The 1sσ level of NH⁷⁺ at R = 0.4 bohr

An electron in ℝ³ has H = −½Δ − 7/r_A − 1/r_B in atomic units, with A and B fixed 0.4 apart. In ξ = (r_A+r_B)/0.4 and η = (r_B−r_A)/0.4, 1sσ has axial angular momentum m = 0, no node in ξ and no node in η. We enclose the 1sσ eigenvalue E.

Bounds are rounded outwards (lower ones down, upper ones up). Gaps and percentages come from the printed numbers, unless stated otherwise.

At R = 0 the level is the 1s state of charge 8, at −32. At large R, 1sσ becomes A's n = 1 parabolic state with n₁ = 0, n₂ = 0, at −49/2. The multipole series −49/2 − 1/R estimates −27.0000, without proof.

With E = −(25/2)p², 2r_Ar_B(H−E) splits into
X = −∂(ξ²−1)∂ + p²(ξ²−1) − 3.2ξ on ξ > 1 and Y = −∂(1−η²)∂ + p²(1−η²) − 2.4η on |η| < 1.
Let α be X's lowest eigenvalue, and β Y's lowest. Both grow with p, and they cancel at the p of 1sσ. So any p and λ with α ≥ λ ≥ −β prove E ≥ −(25/2)p², and the reverse inequalities prove the reverse.

For a lower bound take p = 1.48 and λ = −0.325, and put ν = 3.2/2p = 40/37 and x = 2.96(ξ−1). Expand in Laguerre functions, f = e^(−x/2) Σ cₖLₖ(x). X is the diagonal 5.92(k+1/2) − ν(ν−1) − 3.2, plus D†D with D = x d/dx + x/2 − 3/37. D†D is a sum of squares that link neighbouring k. Dropping the squares that reach k ≥ 2 can only lower X + 0.325. It leaves a diagonal tail ≥ 11.8 and this form, exact in the proof and rounded here:
−0.002655c₀² + 5.917c₁² + (0.08108c₀ + c₁)².
Gaussian elimination, here and below on the exact form, gives the pivots 0.00392 (c₀), 5.24 (c₁). Each negative one counts an eigenvalue under λ, and with no negative pivot, α ≥ −0.325.

On series Σ (2l+1)uₗPₗ(η) of Legendre polynomials, Y − 0.325 has the form Σ [(2l+1)(l²+l−2.725)uₗ² + 2.4(l+1)(uₗ−uₗ₊₁)² + 2.1904(l+1)(l+2)(uₗ−uₗ₊₂)²/(2l+3)]. Dropping the squares that reach l ≥ 4 leaves a tail ≥ 17.275 and this symmetric 4×4 band matrix:
l | diagonal | to l+1 | to l+2 | pivot
0 | 1.135 | −2.4 | −1.460 | 1.14
1 | 7.653 | −4.8 | −2.628 | 2.58
2 | 29.84 | −7.2 | – | 3.84
3 | 74.75 | – | – | 11.7
With no negative pivot, β ≥ 0.325 and E ≥ −(25/2)(1.48)² ≥ −27.38.

For an upper bound keep every square, but set the coefficients with k ≥ 2 or l ≥ 4 to zero, which can only raise α and β. At p = 1.465, λ = −0.35 and ν = 320/293, X + 0.35 gives
−0.02064c₀² + 5.839c₁² + (0.09215c₀ + c₁)² + (−0.9078c₁)²,
which is about −0.012 at (c₀, c₁) = (1, 0), so α < −0.35. Y − 0.35 gives Σ [(2l+1)(l²+l−2.75)uₗ² + 2.4(l+1)(uₗ−uₗ₊₁)² + 2.146225(l+1)(l+2)(uₗ−uₗ₊₂)²/(2l+3)], which is about −0.20 at (u₀, u₁, u₂, u₃) = (36, 14, 4, 1). So β < 0.35 and E < −26.82.

Keeping N Laguerre and L Legendre terms, and tuning p, gives these bounds on E. The spreads are the distances between the two bounds on α, and on β, at the true p.
N | L | α spread | β spread | lower | upper | gap/(−E) | time
0 | 0 | – | – | −89.8 | none | – | 9 ms
2 | 2 | 0.0001 | 2 | −54.5 | −25.0 | 109% | 9 ms
2 | 4 | 0.0001 | 0.03 | −27.30 | −26.98 | 1.2% | 5 ms
2 | 6 | 0.0001 | 4×10⁻⁵ | −26.9997 | −26.9982 | 0.0056% | 6 ms
3 | 8 | 6×10⁻⁶ | 1×10⁻⁸ | −26.998469 | −26.998419 | 0.00019% | 6 ms
4 | 8 | 4×10⁻⁷ | 1×10⁻⁸ | −26.9984342 | −26.9984304 | 1.4×10⁻⁵% | 7 ms
5 | 8 | 4×10⁻⁸ | 1×10⁻⁸ | −26.99843178 | −26.99843131 | 1.7×10⁻⁶% | 7 ms
The first row, with no squares, solves 2p + 1.6/p − 2.56/p² = 5.6. With long cuts but one whole group of squares omitted, the bound is −45.3 without p²(1−η²) (68% too low), −39.5 without 2.4(1−η) (46% too low) and −27.058 without D†D (0.22% too low). The estimate −27.0000 was 0.0058% too low.

Uncertified, the eigenfunctions of X and Y for 1sσ have ⟨ξ⟩ = 1.348, ⟨ξ²⟩ = 1.939, ⟨η⟩ = 0.632 and ⟨η²⟩ = 0.526. So ⟨1/r_A⟩ = 5(1.348 + 0.632)/(1.939 − 0.526) = 7.01, ⟨1/r_B⟩ = 5(1.348 − 0.632)/(1.939 − 0.526) = 2.53. Their unrounded values give ⟨−½Δ⟩ = 24.6 and, by the virial theorem, dE/dR = 6.0.

Changing the number of ξ nodes from 0, cuts that reach a gap of 0.01% before rounding give:
level | ξ, η nodes | p | N | L | E
1sσ | 0, 0 | 1.5 | 2 | 6 | [−27.000, −26.998]
2sσ | 1, 0 | 0.76 | 4 | 5 | [−7.2606, −7.2603]
3sσ | 2, 0 | 0.52 | 5 | 5 | [−3.3264, −3.3261]
4sσ | 3, 0 | 0.39 | 11 | 4 | [−1.9015, −1.9013]
5sσ | 4, 0 | 0.31 | 20 | 4 | [−1.2290, −1.2289]
Written as −64/(2(n−δ)²), their midpoints have the quantum defects δ ≈ −0.089, −0.099, −0.102, −0.102 and −0.103.